A nuclear rotor with two frozen quasiparticles at spin 17: bounds from sums of squares

A rigid core with rotational constants a_k = 1, 4, 4 carries a fixed angular momentum j = (9/2, 0, 11/2). Its energy is Σ a_k (S_k − j_k)², less the constant 141.25. On the 35 states of S = 17, with [S_x, S_y] = iS_z,
H = S_x² + 4 S_y² + 4 S_z² − 9 S_x − 44 S_z.
Bound the lowest eigenvalue E.

Bounds are rounded outwards (lower ones down, upper ones up). Gaps and percentages come from the printed numbers, unless stated otherwise.

A coherent state along the unit vector n has ⟨S_x²⟩ = 280.5 n_x² + 8.5, so ⟨H⟩ = 280.5 n_x² + 1122 n_y² + 1122 n_z² − 153 n_x − 748 n_z + 76.5. At n = (√0.836784, 0, 0.404), E ≤ 52.197. At the unrounded minimum the curvatures of ⟨H⟩/S are 92.660 and 108.84, so harmonic fluctuations would lower its 52.1961 by (√108.84 − √92.660)²/4, to 52.0334 (uncertified). With m the projection on the unrounded best n, the states m = 16 and 15 lie 101 and 197 above m = 17, and |⟨17|H|15⟩| ≈ 5.81. Mixing m ≥ 15 gives E ≤ 52.0244 and m ≥ 13 gives E ≤ 52.0222.

Berezin–Lieb. H is an integral over coherent-state projectors, which resolve the identity, of a function found by S_x → 18 n_x and S_x² → 18·18.5 n_x² − 9. So E is at least that function's minimum on the sphere. The function is 333 n_x² + 1332 n_y² + 1332 n_z² − 162 n_x − 792 n_z − 81. Adding −246.42 (n² − 1) and completing squares, E ≥ −81 + 246.42 − 81²/86.58 − 396²/1085.58 ≥ −54.814.

Real squares. Adding −0.721 times the Casimir S_x² + S_y² + S_z² = 306 gives H − 220.626 = 0.279 S_x² + 3.279 S_y² + 3.279 S_z² − 9 S_x − 44 S_z. Completing each square, E ≥ 220.626 − 4.5²/0.279 − 22²/3.279 ≥ 0.439. Equality would need the sharp values S_x ≈ 16.1, S_y = 0 and S_z ≈ 6.71, against ΔS_y ΔS_z ≥ |⟨S_x⟩|/2 ≈ 8.05.

Complex squares are positive too, and bring in the commutators:
A = 0.18761 S_x + 0.0827 iS_y − 2.915335, A†A = 0.0351975121 S_x² + 0.00683929 S_y² − 1.0938919987 S_x − 0.015515347 S_z + 8.499178162225,
B = 3.18761 S_z − 3.16933 iS_y − 21.95865, B†B = 10.0446526489 S_y² + 10.1608575121 S_z² − 10.1025880013 S_x − 139.991224653 S_z + 482.1823098225.
With −0.81239 times the Casimir,
H − 248.59134 = 0.18761 S_x² + 3.18761 S_y² + 3.18761 S_z² − 9 S_x − 44 S_z = A†A/0.18761 + B†B/3.18761 + r S_y² − 2.915335²/0.18761 − 21.95865²/3.18761,
where r = 3.18761 − 0.0827²/0.18761 − 3.16933²/3.18761 ≈ 3.4×10⁻⁷ > 0. So E ≥ 248.59134 − 2.915335²/0.18761 − 21.95865²/3.18761 ≥ 52.02130.

Diagonalization gives E ≤ 52.022127, which is about 0.174 below the best coherent state's 52.1961. Gaps are shares of that 0.174. The ground state's unrounded moments give ⟨A†A/0.18761⟩ ≈ 0.00080, ⟨B†B/3.18761⟩ ≈ 1.5×10⁻⁵ and ⟨r S_y²⟩ ≈ 2.7×10⁻⁶. The harmonic estimate is too high by 6.5%. The best sums of squares of polynomials of degree d in the spin give these bounds, beside the (uncertified) moments of their dual solutions. Each row has its own certificate, which isn't printed, so d = 1 can beat the rounded squares above.
d | operators | E ≥ | gap | ⟨S_x²⟩ | ⟨S_y²⟩ | ⟨S_z²⟩ | ⟨S_x⟩ | ⟨S_z⟩ | time
1 | 4 | 52.021308 | 0.47% | 243.00 | 7.81 | 55.18 | 15.54 | 6.89 | 30 ms
2 | 9 | 52.022126 | 0.00057% | 243.01 | 7.82 | 55.18 | 15.54 | 6.89 | 70 ms
exact | – | 52.022126 | – | 243.01 | 7.82 | 55.18 | 15.54 | 6.89 | –

For other spins, with the linear terms multiplied by S/17, the energy, that scale and each method's gap are below. The row S = 17 uses the figures above, and the others unrounded ones.
S | E ≤ | scale | Berezin–Lieb | real squares | d = 1 | d = 2
4 | 14.233 | 0.0707 | 38796% | 16910% | 4381% | 1.8%
17/2 | 28.877 | 0.101 | 54161% | 25316% | 0.52% | ≤0.01%
17 | 52.023 | 0.174 | 61400% | 29645% | 0.47% | 0.00057%
34 | 80.685 | 0.323 | 65154% | 31985% | 0.28% | ≤0.01%
68 | 67.527 | 0.624 | 67050% | 33194% | 0.15% | ≤0.01%